Local energies for a lattice exciton on two triangles that share a side

The bonds ⟨ij⟩ are 1–2, 1–3, 2–3, 2–4, 3–4. An electron hops with amplitude −t and a hole with −t′. They have energy U on the same site and V on bonded sites. Enclose the lowest eigenvalue E₀ for
  (a) t = 1; t′ = 2 on 2–3 and 4 elsewhere; U = −8; V = −2
  (b) t = 1; t′ = 3; U = −2; V = −2

Bounds are rounded outwards (lower ones down, upper ones up). Percentages come from the rounded numbers as printed.

(a) Let ψ depend on the particles' sites, in the order named. No off-diagonal element is positive, so by Perron–Frobenius some ground state is nonnegative and has every symmetry. Up to the site permutations (1 4) and (2 3), the amplitudes (with their weights) are ψ₁ on [1,1] (2), ψ₂ on [1,2] (4), ψ₃ on [1,4] (2), ψ₄ on [2,1] (4), ψ₅ on [2,2] (2), ψ₆ on [2,3] (2). The weight w counts the configurations that share an amplitude. H is symmetric for the squared norm Σ wψ², and ⟨H⟩ = Σ wψ(Hψ)/Σ wψ². On the amplitudes, H acts as
  (Hψ)₁ = −8ψ₁ − 8ψ₂ − 2ψ₄
  (Hψ)₂ = −4ψ₁ − 4ψ₂ − 4ψ₃ − ψ₅ − ψ₆
  (Hψ)₃ = −8ψ₂ − 2ψ₄
  (Hψ)₄ = −ψ₁ − ψ₃ − 3ψ₄ − 4ψ₅ − 4ψ₆
  (Hψ)₅ = −2ψ₂ − 8ψ₄ − 8ψ₅ − 3ψ₆
  (Hψ)₆ = −2ψ₂ − 8ψ₄ − 3ψ₅ − 2ψ₆
The row sums are −18, −14, −10, −13, −21, −15, so E₀ ≥ −21 (Gershgorin).

For any positive ψ, the lowest level is a weighted average of the entry-by-entry ratios Hψ/ψ, as the overlap of ψ with that nonnegative ground state shows. So the least ratio is a lower bound (Barta), while ⟨H⟩ is an upper bound. ψ = (4, 3, 2, 4, 6, 4) gives Hψ = (−64, −46, −32, −58, −98, −64), with ratios of about −16, −15.33, −16, −14.5, −16.33, −16. The least gives E₀ ≥ −49/3 ≥ −16.3334, and ⟨H⟩ = (−512 − 552 − 128 − 928 − 1176 − 512)/(32 + 36 + 8 + 64 + 72 + 32) = −952/61 ≤ −15.6065.

ψ = (14, 10, 7, 12, 20, 13) gives Hψ = (−216, −157, −104, −189, −315, −202), with ratios of about −15.43, −15.7, −14.86, −15.75, −15.75, −15.54. The least gives E₀ ≥ −63/4 = −15.75, and ⟨H⟩ = (−6048 − 6280 − 1456 − 9072 − 12600 − 5252)/(392 + 400 + 98 + 576 + 800 + 338) ≤ −15.6328.

ψ = (59, 43, 29, 53, 89, 57) gives Hψ = (−922, −670, −450, −831, −1393, −891), with ratios of about −15.63, −15.58, −15.52, −15.68, −15.65, −15.63. The least gives E₀ ≥ −831/53 ≥ −15.6793, and ⟨H⟩ = (−108796 − 115240 − 26100 − 176172 − 247954 − 101574)/(6962 + 7396 + 1682 + 11236 + 15842 + 6498) ≤ −15.6368.

Hence −15.6793 ≤ E₀ ≤ −15.6368, a gap of 0.56% of the trial energy's depth below the best unsymmetrized configuration (at −8). Numerically (uncertified) E₀ ≈ −15.6370, so the lower bound has over 99% of the slack.

(b) Now
  (Hψ)₁ = −2ψ₁ − 6ψ₂ − 2ψ₄
  (Hψ)₂ = −3ψ₁ − 5ψ₂ − 3ψ₃ − ψ₅ − ψ₆
  (Hψ)₃ = −6ψ₂ − 2ψ₄
  (Hψ)₄ = −ψ₁ − ψ₃ − 3ψ₄ − 3ψ₅ − 3ψ₆
  (Hψ)₅ = −2ψ₂ − 6ψ₄ − 2ψ₅ − 4ψ₆
  (Hψ)₆ = −2ψ₂ − 6ψ₄ − 4ψ₅ − 2ψ₆
The row sums are −10, −13, −8, −11, −14, −14, so E₀ ≥ −14.

ψ = (3, 3, 2, 3, 4, 4) gives Hψ = (−30, −38, −24, −38, −48, −48), with ratios of about −10, −12.67, −12, −12.67, −12, −12. The least gives E₀ ≥ −38/3 ≥ −12.6667, and ⟨H⟩ = (−180 − 456 − 96 − 456 − 384 − 384)/(18 + 36 + 8 + 36 + 32 + 32) = −326/27 ≤ −12.0740.

ψ = (11, 14, 10, 14, 18, 18) gives Hψ = (−134, −169, −112, −171, −220, −220), with ratios of about −12.18, −12.07, −11.2, −12.21, −12.22, −12.22. The least gives E₀ ≥ −110/9 ≥ −12.2223, and ⟨H⟩ = (−2948 − 9464 − 2240 − 9576 − 7920 − 7920)/(242 + 784 + 200 + 784 + 648 + 648) = −6678/551 ≤ −12.1197.

ψ = (51, 63, 42, 66, 85, 85) gives Hψ = (−612, −764, −510, −801, −1032, −1032), with ratios of about −12, −12.13, −12.14, −12.14, −12.14, −12.14. The least gives E₀ ≥ −85/7 ≥ −12.1429, and ⟨H⟩ = (−62424 − 192528 − 42840 − 211464 − 175440 − 175440)/(5202 + 15876 + 3528 + 17424 + 14450 + 14450) ≤ −12.1265.

Hence −12.1429 ≤ E₀ ≤ −12.1265, a gap of 0.16% of the trial energy's depth below the best unsymmetrized configuration (at −2). Numerically E₀ ≈ −12.1267, so the lower bound has 99% of the slack.